Two-electron density-matrix bounds for carbonyl selenide (OCSe) with C–Se at 2.1 Å, (12e, 10o)

The model geometry is linear, with these bond lengths in Å: C–O 1.15; C–Se 1.71. From there C–Se is set to 2.1 Å, the pieces moving rigidly. H is the Coulomb Hamiltonian of 12 electrons in the 10 natural orbitals of a ¹A₁ CASSCF/def2-SVP solution, with 18 inner orbitals (11 a₁, 1 a₂, 3 b₁, 3 b₂) kept full. This finite model is defined by its integrals in double precision, and its lower bounds say nothing about the continuum.

Orbitals (C2v labels; main atomic weights):
1 (b₁), 2 (b₂): Se 4pπ
3 (a₁): σ(C–O); O 2p 63%, C 2s 22%
4 (a₁): σ(C–Se); C 2p 32%, C 2s 32%, Se 4p 29%
5 (b₁), 6 (b₂): π(C–O); O 2p 72%, C 2p 26%
7 (b₁), 8 (b₂): π*(C–O, C–Se); C 2p 64%, O 2p 26%
9 (a₁): σ*(C–Se); Se 4p 63%, C 2s 25%
10 (a₁): σ*(C–O); C 2p 38%, O 2p 17%, O 2s 16%, non-valence 12%

The determinant Φ with occupations |2222220000⟩ lies at −2512.1471 hartree. E is H's lowest singlet eigenvalue, in millihartree (mEh) from there, and −E will be called the correlation energy. How closely does each positivity condition bound E, and what does it forbid?

Energy bounds are rounded outwards (lower ones down, upper ones up). The gaps and percentages that follow come from the printed numbers, and are rounded down where marked ≥.

⟨H⟩ is linear in the one- and two-electron density matrices (the moments), so its minimum under conditions that every state obeys is a lower bound, here certified in interval arithmetic. The minimizing moments are called the optimum. With annihilators a, occupations n = a†a and their total N, ⟨B†B⟩ ≥ 0 for any linear combination B of monomials aa (D), a†a† (Q) or a†a (G). For aaa (T1) or a†aa (T2), the three-electron terms cancel in ⟨B†B + BB†⟩ ≥ 0. The moments are spin-invariant, and obey the sum rules ⟨X(N − 12)⟩ = ⟨XS_z⟩ = 0 for X = 1 or a†a. So the 12 electrons form 21 singlet and 45 triplet pairs, and the 8 holes 10 and 18. The 755 distinct moments fill blocks of these sizes.
operators | A₁ | A₂ | B₁ | B₂
D, Q, spin 0 | 22 | 9 | 12 | 12
D, Q, spin 1 | 12 | 9 | 12 | 12
G, spin 0 | 34 | 18 | 24 | 24
G, spin 1 | 34 | 18 | 24 | 24
T1, spin 1/2 | 92 | 72 | 83 | 83
T1, spin 3/2 | 28 | 36 | 28 | 28
T2, spin 1/2 | 280 | 216 | 252 | 252
T2, spin 3/2 | 120 | 108 | 111 | 111

H couples Φ by V = 259 mEh to a function with occupations |2222111100⟩ that lies Δ = 1421 above it, so those two alone reach about Δ/2 − √(V² + Δ²/4) = −46. Full CI (3,588 ¹A₁ functions) gives a state Ψ with the leading weights |2222220000⟩ 0.910, |2222111100⟩ 0.016, |2222022000⟩ 0.011, |2222200200⟩ 0.011, |2220220020⟩ 0.0073, |1221221010⟩ 0.0066 and occupations 1.987, 1.987, 1.980, 1.958, 1.949, 1.949, 0.063, 0.063, 0.043, 0.020. Ψ proves E ≤ −166.703 and is numerically exact, so a lower bound's gap to that is its own slack. Among cheaper upper bounds, CISD (97 functions) gives −151.2, CISDT (473 functions) gives −155.8 and CISDTQ (1,435 functions) gives −165.86.

In the ladder, Pauli caps each spin orbital at one electron. An eigenvalue is the least value of a condition's mean square over B with coefficients of norm 1, and the last column has those below −10⁻⁵ of the next two conditions, at each optimum.
conditions | E ≥ | gap | gap over −E | seconds | eigenvalues
D | −13046 | 12879.297 | 7726% | 0.2 | Q −5.0, G −30
D+Pauli | −10560 | 10393.297 | 6235% | 0.2 | Q −1.0, G −10
DQ | −1287 | 1120.297 | 672% | 0.3 | G −1.7, T1 −0.40
DG | −212.8 | 46.097 | 28% | 0.4 | Q −0.067, T1 −0.060
DQG | −190.5 | 23.797 | 14% | 0.5 | T1 −0.011, T2 −0.017
DQG+T1 | −180.06 | 13.357 | 8.0% | 1.2 | T2 −0.010
DQG+T2 | −168.248 | 1.545 | 0.93% | 10 | –
DQG+T1+T2 | −168.248 | 1.545 | 0.93% | 11 | –

D alone lets orbital 3 [σ(C–O)] hold 5.18 electrons, and Pauli closes 19% of the D gap.

The D+Pauli optimum violates Q, for example on orbital 1 [Se 4pπ]. For B = a†₁↑a†₁↓, B†B = (1−n₁↑)(1−n₁↓) = 1 − n₁↑ − n₁↓ + n₁↑n₁↓ has the mean 0.002 in Ψ, but −0.952 in that optimum. In all, Q closes 89% of the D+Pauli gap. Imposing this inequality alone gives E ≥ −10251, or 3.3% of the gain from Q.

The DQ optimum violates G, for example on orbitals 1, 2 [Se 4pπ] and 7, 8 [π*(C–O, C–Se)]. Take B₁ = a†₁↑a₂↑ and B₂ = a†₇↓a₈↓.
rounded mean of | Ψ | DQ
B₁†B₁ = (1−n₁↑)n₂↑ = n₂↑ − n₁↑n₂↑ | 0.006 | 0.274
B₂†B₂ = (1−n₇↓)n₈↓ = n₈↓ − n₇↓n₈↓ | 0.027 | 0.114
B₁†B₂ = a†₂↑a₁↑a†₇↓a₈↓ = a†₂↑a†₇↓a₈↓a₁↑ | 0.000 | −0.570
In the last column the cross term's size exceeds the Cauchy–Schwarz limit √(0.274×0.114) = 0.177. For B = B₁ + B₂, ⟨B†B⟩ = 0.274 + 0.114 − 2×0.570 = −0.752, against 0.033 in Ψ. In all, G closes 98% of the DQ gap. Imposing this 2×2 block alone gains next to nothing. All of G on these 4 orbitals gives E ≥ −1263, or 2.2% of the gain from G.

The DG optimum violates Q, for example on orbitals 1, 2 [Se 4pπ]. Take B₁ = a†₂↑a†₂↓ and B₂ = a†₁↑a†₁↓.
rounded mean of | Ψ | DG
B₁†B₁ = (1−n₂↑)(1−n₂↓) = 1 − n₂↑ − n₂↓ + n₂↑n₂↓ | 0.002 | 0.000
B₂†B₂ = (1−n₁↑)(1−n₁↓) = 1 − n₁↑ − n₁↓ + n₁↑n₁↓ | 0.002 | 0.000
B₁†B₂ = a₂↓a₂↑a†₁↑a†₁↓ = a†₁↑a†₁↓a₂↓a₂↑ | 0.001 | −0.023
In the last column B₁ has a mean square of about zero, which by Cauchy–Schwarz leaves no room for such a cross term. For B = B₁ + B₂, ⟨B†B⟩ = 0.000 + 0.000 − 2×0.023 = −0.046, against 0.006 in Ψ. In all, Q closes 48% of the DG gap. Imposing this 2×2 block alone gives E ≥ −212.1, or 3.1% of the gain from Q. All of Q on these 2 orbitals gives E ≥ −211.5, or 5.8% of that gain.

The DQG optimum violates T1, for example on orbitals 3 [σ(C–O)], 4 [σ(C–Se)], 9 [σ*(C–Se)] and 10 [σ*(C–O)]. Take B₁ = a₁₀↑a₉↓a₉↑, B₂ = a₁₀↑a₄↓a₄↑ and B₃ = a₁₀↑a₄↓a₃↑ (braces are anticommutators).
rounded mean of | Ψ | DQG
{B₁†, B₁} = n₉↑n₉↓n₁₀↑ + (1−n₉↑)(1−n₉↓)(1−n₁₀↑) = 1 − n₉↑ − n₉↓ − n₁₀↑ + n₉↑n₉↓ + n₉↑n₁₀↑ + n₉↓n₁₀↑ | 0.9590 | 0.9495
{B₂†, B₂} = n₄↑n₄↓n₁₀↑ + (1−n₄↑)(1−n₄↓)(1−n₁₀↑) | 0.0163 | 0.0154
{B₃†, B₃} = n₃↑n₄↓n₁₀↑ + (1−n₃↑)(1−n₄↓)(1−n₁₀↑) | 0.0031 | 0.0010
{B₁†, B₂} = [n₁₀↑ + (1−n₁₀↑)]a†₉↑a†₉↓a₄↓a₄↑ = a†₉↑a†₉↓a₄↓a₄↑ | −0.0868 | −0.0931
{B₁†, B₃} = [n₁₀↑ + (1−n₁₀↑)]a†₉↑a†₉↓a₄↓a₃↑ = a†₉↑a†₉↓a₄↓a₃↑ | 0.0108 | −0.0101
{B₂†, B₃} = [n₄↓n₁₀↑ − (1−n₄↓)(1−n₁₀↑)]a†₄↑a₃↑ = −(1 − n₄↓ − n₁₀↑)a†₄↑a₃↑ | −0.0048 | −0.0058
For B = B₁ + 6B₂ + 9B₃, the last column gives ⟨B†B + BB†⟩ = 0.9495 + 36×0.0154 + 81×0.0010 − 12×0.0931 − 18×0.0101 − 108×0.0058 = −0.3405, against 0.4313 in Ψ. In all, T1 closes 44% of the DQG gap. Imposing this 3×3 block alone gives E ≥ −190.2, or 2.9% of the gain from T1. All of T1 on these 4 orbitals gives E ≥ −189.1, or 13% of that gain.

The DQG optimum violates T2, for example on orbitals 4 [σ(C–Se)], 5 [π(C–O)], 7 [π*(C–O, C–Se)] and 9 [σ*(C–Se)]. Take B₁ = a†₅↓a₇↑a₄↑ and B₂ = a†₄↓a₉↑a₄↑.
rounded mean of | Ψ | DQG
{B₁†, B₁} = n₄↑(1−n₅↓)n₇↑ + (1−n₄↑)n₅↓(1−n₇↑) = n₅↓ − n₄↑n₅↓ + n₄↑n₇↑ − n₅↓n₇↑ | 0.0295 | 0.0296
{B₂†, B₂} = n₄↑(1−n₄↓)n₉↑ + (1−n₄↑)n₄↓(1−n₉↑) | 0.0037 | −0.0009
{B₁†, B₂} = −[n₄↑ + (1−n₄↑)]a†₄↓a†₇↑a₉↑a₅↓ = −a†₄↓a†₇↑a₉↑a₅↓ | −0.0036 | −0.0086
The last column's −0.0009 for B₂ is already impossible, and the cross term makes it worse. For B = B₁ + 3B₂, ⟨B†B + BB†⟩ = 0.0296 − 9×0.0009 − 6×0.0086 = −0.0301, against 0.0412 in Ψ. In all, T2 closes 94% of the DQG gap. Imposing this 2×2 block alone gives E ≥ −190.3, or 0.9% of the gain from T2. All of T2 on these 4 orbitals gives E ≥ −190.0, or 2.2% of that gain.

The DQG+T1 optimum violates T2, for example on orbitals 1 [Se 4pπ], 5, 6 [π(C–O)] and 7, 8 [π*(C–O, C–Se)]. Take B₁ = a†₈↓a₇↑a₆↑, B₂ = a†₁↓a₅↑a₁↑ and B₃ = a†₇↓a₇↑a₅↑, with {B₁†, B₂} = 0.
rounded mean of | Ψ | DQG+T1
{B₁†, B₁} = n₆↑n₇↑(1−n₈↓) + (1−n₆↑)(1−n₇↑)n₈↓ = n₈↓ + n₆↑n₇↑ − n₆↑n₈↓ − n₇↑n₈↓ | 0.03273 | 0.03564
{B₂†, B₂} = n₁↑(1−n₁↓)n₅↑ + (1−n₁↑)n₁↓(1−n₅↑) | 0.00453 | 0.00597
{B₃†, B₃} = n₅↑n₇↑(1−n₇↓) + (1−n₅↑)(1−n₇↑)n₇↓ | 0.00674 | 0.00584
{B₁†, B₃} = −[n₇↑ + (1−n₇↑)]a†₆↑a†₇↓a₈↓a₅↑ = −a†₆↑a†₇↓a₈↓a₅↑ | −0.00518 | −0.00695
{B₂†, B₃} = −[n₅↑ + (1−n₅↑)]a†₁↑a†₇↓a₇↑a₁↓ = −a†₁↑a†₇↓a₇↑a₁↓ | 0.00433 | 0.00576
For B = B₁ − 4B₂ + 4B₃, the last column gives ⟨B†B + BB†⟩ = 0.03564 + 16×0.00597 + 16×0.00584 − 8×0.00695 − 32×0.00576 = −0.01532, against 0.03305 in Ψ. In all, T2 closes 88% of the DQG+T1 gap. Imposing this 3×3 block alone gains next to nothing. All of T2 on these 5 orbitals gives E ≥ −179.91, or 1.3% of the gain from T2.

The optima's moments, here and above, are uncertified. In this selection, n with no arrow counts both spins, and S is an orbital's spin.
rounded mean of | Ψ | DQG+T1+T2 | DQG+T1 | DQG | DQ
n₁, n₂ | 1.987 | 1.986 | 1.976 | 1.976 | 1.313
n₃ | 1.980 | 1.979 | 1.977 | 1.975 | 1.658
n₄ | 1.958 | 1.956 | 1.954 | 1.944 | 1.669
n₅, n₆ | 1.949 | 1.948 | 1.942 | 1.940 | 1.620
n₇, n₈ | 0.063 | 0.066 | 0.074 | 0.079 | 0.738
n₉ | 0.043 | 0.046 | 0.063 | 0.068 | 0.947
n₁₀ | 0.020 | 0.020 | 0.023 | 0.023 | 0.384
a†₇↑a†₇↓a₅↓a₅↑ | −0.105 | −0.106 | −0.114 | −0.116 | −0.190
a†₉↑a†₉↓a₄↓a₄↑ | −0.087 | −0.088 | −0.087 | −0.093 | −0.071
a†₁₀↑a†₁₀↓a₃↓a₃↑ | −0.041 | −0.041 | −0.045 | −0.056 | −0.099
S₅·S₇ | −0.015 | −0.015 | −0.014 | −0.014 | −0.009
S₄·S₉ | −0.010 | −0.010 | −0.012 | −0.017 | 0.001

So −168.248 ≤ E ≤ −166.703. CISD provably holds at least 151.2/190.5 ≥ 79.3% of the correlation energy by DQG, and 151.2/168.248 ≥ 89.8% by DQG+T1+T2.